The binding threshold of a well with an algebraic tail in two dimensions

(a) A particle in two dimensions has H = −∇² + V with V = gP and P = −1/(1 + r²)² + (3/2)/(1 + r²)⁴ (ħ²/2m = 1). Enclose the coupling g* > 0 above which it has a negative level with angular momentum ℓ = 1.
(b) As in (a), with ℓ = 2.
(c) As in (a), with ℓ = 3.

Bounds are rounded outwards (lower ones down, upper ones up). Gaps and percentages come from the rounded numbers as printed.

(a) Writing ψ = re^(iθ)f(r) makes f a radial function in 4 dimensions, with ∇²f = f″ + 3f′/r and weight r³. Put y = 1/(1 + r²) ∈ (0, 1], so that y′ = −2ry², r² = 1/y − 1 and P = 3y⁴/2 − y². For real W(r), integrating ‖f′ + Wf‖² by parts gives H = A†A + U, with A = d/dr + W and U = V + div W − W², where div W = W′ + 3W/r. As A†A ≥ 0, H ≥ inf U, and a number lies under U if the difference can be written with no negative term. If U ≥ 0 at some g, nothing binds there or at any smaller g.

At g = 9, W = 5ry/3 has
  div W = 10y/3 + 10y²/3 and W² = 25y/9 − 25y²/9
  U = 5y/9 − 26y²/9 + 27y⁴/2 = (27/2)y²(y − 1/3)² + 9y(y − 79/324)² + 239y/11664 ≥ 0
so g* ≥ 9.

At g = 11, W = r(2y − 2y²) has
  div W = 4y + 4y² − 8y³ and W² = 4y − 12y² + 12y³ − 4y⁴
  U = 5y² − 20y³ + 41y⁴/2 = 20y²(y − 1/2)² + y⁴/2 ≥ 0
so g* ≥ 11.

At g = 25/2, W = r(2y − 7y²/6 − 11y³/6) has
  div W = 4y + 4y² − y³ − 11y⁴ and W² = 4y − 26y²/3 − 47y³/36 + 41y⁴/4 − 11y⁵/12 − 121y⁶/36
  U = y²/6 + 11y³/36 − 5y⁴/2 + 11y⁵/12 + 121y⁶/36 = y³(y − 1/2)²(77/18 + 121y/36) + (15/16)y²(y − 11/27)² + 43y²/3888 ≥ 0
so g* ≥ 25/2.

Take f = (1 − y)φ with φ = y^(5/4). Averaging over the normalized φ², ⟨yⁿ⁺¹⟩/⟨yⁿ⟩ = (2n + 1)/(2n + 5), so ⟨y⟩ = 1/5, ⟨y²⟩ = 3/35, ⟨y³⟩ = 1/21, ⟨y⁴⟩ = 1/33, ⟨y⁵⟩ = 3/143 and ⟨y⁶⟩ = 1/65. Then
  kinetic = ⟨25y/4 − 115y²/4 + 171y³/4 − 81y⁴/4⟩ = 5/4 − 69/28 + 57/28 − 27/44 = 16/77
  potential/g = ⟨−y² + 2y³ + y⁴/2 − 3y⁵ + 3y⁶/2⟩ = −3/35 + 2/21 + 1/66 − 9/143 + 3/130 = −76/5005
so it binds once g > (16/77)/(76/5005) = 260/19, and g* ≤ 260/19 < 13.69.

So 12.50 ≤ g* ≤ 13.69, a gap of 9.4% of g* itself. Numerically (uncertified) g* ≈ 12.716. On the same scale the lower bounds 9.00, 11.00 and 12.50 miss it by 29%, 13% and 1.7%, and the upper by 7.7%.

(b) Writing ψ = r²e^(2iθ)f(r) makes f a radial function in 6 dimensions, with ∇²f = f″ + 5f′/r and weight r⁵. For real W(r), integrating ‖f′ + Wf‖² by parts gives H = A†A + U, with A = d/dr + W and U = V + div W − W², where div W = W′ + 5W/r.

At g = 25, W = 3ry has
  div W = 12y + 6y² and W² = 9y − 9y²
  U = 3y − 10y² + 75y⁴/2 = y(y − 1/3)²(25 + 75y/2) + 2y/9 + 5y²/2 ≥ 0
so g* ≥ 25.

At g = 33, W = r(4y − 3y²) has
  div W = 16y + 2y² − 12y³ and W² = 16y − 40y² + 33y³ − 9y⁴
  U = 9y² − 45y³ + 117y⁴/2 = (117/2)y²(y − 5/13)² + 9y²/26 ≥ 0
so g* ≥ 33.

At g = 35, W = r(4y − 2y² − 3y³) has
  div W = 16y + 4y² − 8y³ − 18y⁴ and W² = 16y − 32y² − 4y³ + 32y⁴ − 3y⁵ − 9y⁶
  U = y² − 4y³ + 5y⁴/2 + 3y⁵ + 9y⁶ = y²(y − 1/3)²(15/2 + 9y + 9y²) + y²/6 ≥ 0
so g* ≥ 35.

Take f = (1 − y)φ with φ = y². Averaging over the normalized φ², ⟨yⁿ⁺¹⟩/⟨yⁿ⟩ = (n + 1)/(n + 4), so ⟨y⟩ = 1/4, ⟨y²⟩ = 1/10, ⟨y³⟩ = 1/20, ⟨y⁴⟩ = 1/35, ⟨y⁵⟩ = 1/56 and ⟨y⁶⟩ = 1/84. Then
  kinetic = ⟨16y − 64y² + 84y³ − 36y⁴⟩ = 4 − 32/5 + 21/5 − 36/35 = 27/35
  potential/g = ⟨−y² + 2y³ + y⁴/2 − 3y⁵ + 3y⁶/2⟩ = −1/10 + 1/10 + 1/70 − 3/56 + 1/56 = −3/140
so it binds once g > (27/35)/(3/140) = 36, and g* ≤ 36.

So 35.00 ≤ g* ≤ 36.00, a gap of 2.8% of g* itself. Numerically (uncertified) g* ≈ 35.880. On the same scale the lower bounds 25.00, 33.00 and 35.00 miss it by 30%, 8.0% and 2.5%, and the upper by 0.33%.

(c) Writing ψ = r³e^(3iθ)f(r) makes f a radial function in 8 dimensions, with ∇²f = f″ + 7f′/r and weight r⁷. For real W(r), integrating ‖f′ + Wf‖² by parts gives H = A†A + U, with A = d/dr + W and U = V + div W − W², where div W = W′ + 7W/r.

At g = 58, W = 5ry has
  div W = 30y + 10y² and W² = 25y − 25y²
  U = 5y − 23y² + 87y⁴ = 87y²(y − 1/3)² + 58y(y − 49/174)² + 209y/522 ≥ 0
so g* ≥ 58.

At g = 64, W = r(6y − 5y²) has
  div W = 36y − 8y² − 20y³ and W² = 36y − 96y² + 85y³ − 25y⁴
  U = 24y² − 105y³ + 121y⁴ = 121y²(y − 105/242)² + 591y²/484 ≥ 0
so g* ≥ 64.

At g = 68, W = r(6y − 3y² − 5y³) has
  div W = 36y − 22y³ − 30y⁴ and W² = 36y − 72y² − 15y³ + 81y⁴ − 5y⁵ − 25y⁶
  U = 4y² − 7y³ − 9y⁴ + 5y⁵ + 25y⁶ = y²(y − 1/2)²(59/4 + 30y + 25y²) + 5y²/16 + y³/4 ≥ 0
so g* ≥ 68.

Take f = (1 − y)φ with φ = y³. Averaging over the normalized φ², ⟨yⁿ⁺¹⟩/⟨yⁿ⟩ = (n + 2)/(n + 6), so ⟨y⟩ = 1/3, ⟨y²⟩ = 1/7, ⟨y³⟩ = 1/14, ⟨y⁴⟩ = 5/126, ⟨y⁵⟩ = 1/42 and ⟨y⁶⟩ = 1/66. Then
  kinetic = ⟨36y − 132y² + 160y³ − 64y⁴⟩ = 12 − 132/7 + 80/7 − 160/63 = 128/63
  potential/g = ⟨−y² + 2y³ + y⁴/2 − 3y⁵ + 3y⁶/2⟩ = −1/7 + 1/7 + 5/252 − 1/14 + 1/44 = −20/693
so it binds once g > (128/63)/(20/693) = 352/5, and g* ≤ 352/5 = 70.4.

So 68.00 ≤ g* ≤ 70.40, a gap of 3.4% of g* itself. Numerically (uncertified) g* ≈ 69.756. On the same scale the lower bounds 58.00, 64.00 and 68.00 miss it by 17%, 8.3% and 2.5%, and the upper by 0.92%.